Frustrating spins 1/2 on a 10-site fragment of the face-centred cubic lattice

All 10 sites have spin s = 1/2. H = Σ J Sᵢ·Sⱼ over 18 bonds:
J = 3 on 1–4, 1–5, 1–8, 2–5, 2–8, 2–9
J = 1 on 3–5, 4–6, 5–7, 6–8, 7–9, 8–10
J = x on 1–2, 1–6, 2–7, 4–5, 5–8, 8–9
As x rises from 0, bound the first point x* at which the ground state's total spin changes.

Bounds are rounded outwards (lower ones down, upper ones up), and the intercepts and slopes of the states' lines are rounded up. Percentages come from the printed bounds.

Write H = A + xB. For x ≤ 0, Lieb–Mattis applies to the sublattices {1,2,3,6,7,10} and {4,5,8,9}, of spins 6×1/2 = 3 and 4×1/2 = 2, so S = 1. Let E be the lowest energy with S = 1, and F that of the other 5 sectors. Certified diagonalization (<0.1 s) gives, at x = 0:
S | multiplets | energy ≥ | slope ⟨B⟩ ≤
0 | 42 | −9.138 | 1.250
1 | 90 | −9.341 | 1.272
2 | 75 | −8.179 | 1.216
3 | 35 | −6.489 | 0.882
4 | 9 | −1.532 | 1.181
The one sector left out has energy ≥ 5.999.

Split B into solvable pieces, with S(…) summing spins:
  0.5 S₁·S(2,6) ≥ −0.5×(1/2)×(1 + 1) = −0.5; likewise S₂·S(1,7)
  0.5 S₅·S(4,8) ≥ −0.5×(1/2)×(1 + 1) = −0.5; likewise S₈·S(5,9)
  0.5 S₁·S₆ ≥ −0.5×(1/2)×(1/2 + 1) = −0.375; likewise S₂·S₇
  0.5 S₄·S₅ ≥ −0.5×(1/2)×(1/2 + 1) = −0.375; likewise S₈·S₉
Pairs in several pieces get their full J: 2×0.5 = 1 on 1–2, 1–6, 4–5, 5–8 (and pairs equivalent by symmetry). So B ≥ −2×0.5 − 2×0.5 − 2×0.375 − 2×0.375 = −3.5. By Weyl, F ≥ −9.138 − 3.5x while E's state at x = 0 gives E ≤ −9.34 + 1.272x, so x* ≥ 0.202/4.772 ≥ 0.0423.

E and F are concave, so they lie above their chords and below their states' lines ⟨A⟩ + x⟨B⟩. The spin holds while one of E's lines is under F's chords, and has changed once one of F's lines is under E's chords. A coarse scan first finds the spin changed at x = 1.5, so start there.
x = 1.5: E ≥ −7.798 with line −8.483 + 0.458x, and F ≥ −7.832 (S = 0) with line −8.064 + 0.156x.
  −9.34 + 1.272x minus F's chord is −0.202 at 0 and 0.4 at 1.5, so x* ≥ 1.5×0.202/0.602 ≥ 0.50.
  −8.064 + 0.156x minus E's chord is 1.277 at 0 and −0.032 at 1.5, so x* ≤ 1.5×1.277/1.309 ≤ 1.47.
x = 1: E ≥ −8.181 with line −9.16 + 0.981x, and F ≥ −8.071 (S = 0) with line −8.83 + 0.76x.
  [0, 1] is safe: at worst, where two of E's lines meet at 0.18/0.291, −8.553 < −8.478.
  −9.16 + 0.981x minus F's chord is −0.108 at 1 and 0.1435 at 1.5, so x* ≥ 1 + 0.5×0.108/0.2515 ≥ 1.21.
  −8.064 + 0.156x minus E's chord is 0.273 at 1 and −0.032 at 1.5, so x* ≤ 1 + 0.5×0.273/0.305 ≤ 1.45.
x = 1.3: E ≥ −7.919 with line −8.875 + 0.736x, and F ≥ −7.891 (S = 0) with line −8.445 + 0.427x.
  [1, 1.3] is safe: at worst, at 1.3, −7.918 < −7.891.
  −8.875 + 0.736x minus F's chord is −0.0272 at 1.3 and 0.061 at 1.5, so x* ≥ 1.3 + 0.2×0.0272/0.0882 ≥ 1.361.
  −8.064 + 0.156x minus E's chord is 0.0578 at 1.3 and −0.032 at 1.5, so x* ≤ 1.3 + 0.2×0.0578/0.0898 ≤ 1.429.
x = 1.4: E ≥ −7.852 with line −8.708 + 0.612x, and F ≥ −7.855 (S = 0) with line −8.268 + 0.297x.
  −8.708 + 0.612x minus F's chord is −0.0214 at 1.3 and 0.0038 at 1.4, so x* ≥ 1.3 + 0.1×0.0214/0.0252 ≥ 1.384.
  −8.268 + 0.297x minus E's chord is 0.0371 at 1.3 and −0.0002 at 1.4, so x* ≤ 1.3 + 0.1×0.0371/0.0373 ≤ 1.400.
x = 1.39: E ≥ −7.8576 with line −8.7271 + 0.6257x, and F ≥ −7.8572 (S = 0) with line −8.2877 + 0.3099x.
  [1.3, 1.39] is safe: at worst, at 1.39, −7.8573 < −7.8572.
  −8.7271 + 0.6257x minus F's chord is −0.000177 at 1.39 and 0.00388 at 1.4, so x* ≥ 1.39 + 0.01×0.000177/0.004057 ≥ 1.3904.
  −8.2877 + 0.3099x minus E's chord is 0.000661 at 1.39 and −0.00184 at 1.4, so x* ≤ 1.39 + 0.01×0.000661/0.002501 ≤ 1.3927.

So 1.3904 ≤ x* ≤ 1.3927. The width is 0.17% of the lower end, and Weyl's bound reached 3.0% of that end. To first order in x, S = 3 would cross at (−6.489 + 9.341)/(1.272 − 0.882) ≈ 7.31. Classical spins start to cant near 1.06. Further diagonalization finds a ground state with S = 0 at x = 1.4, 1.5, 2, 3, 5 and 10.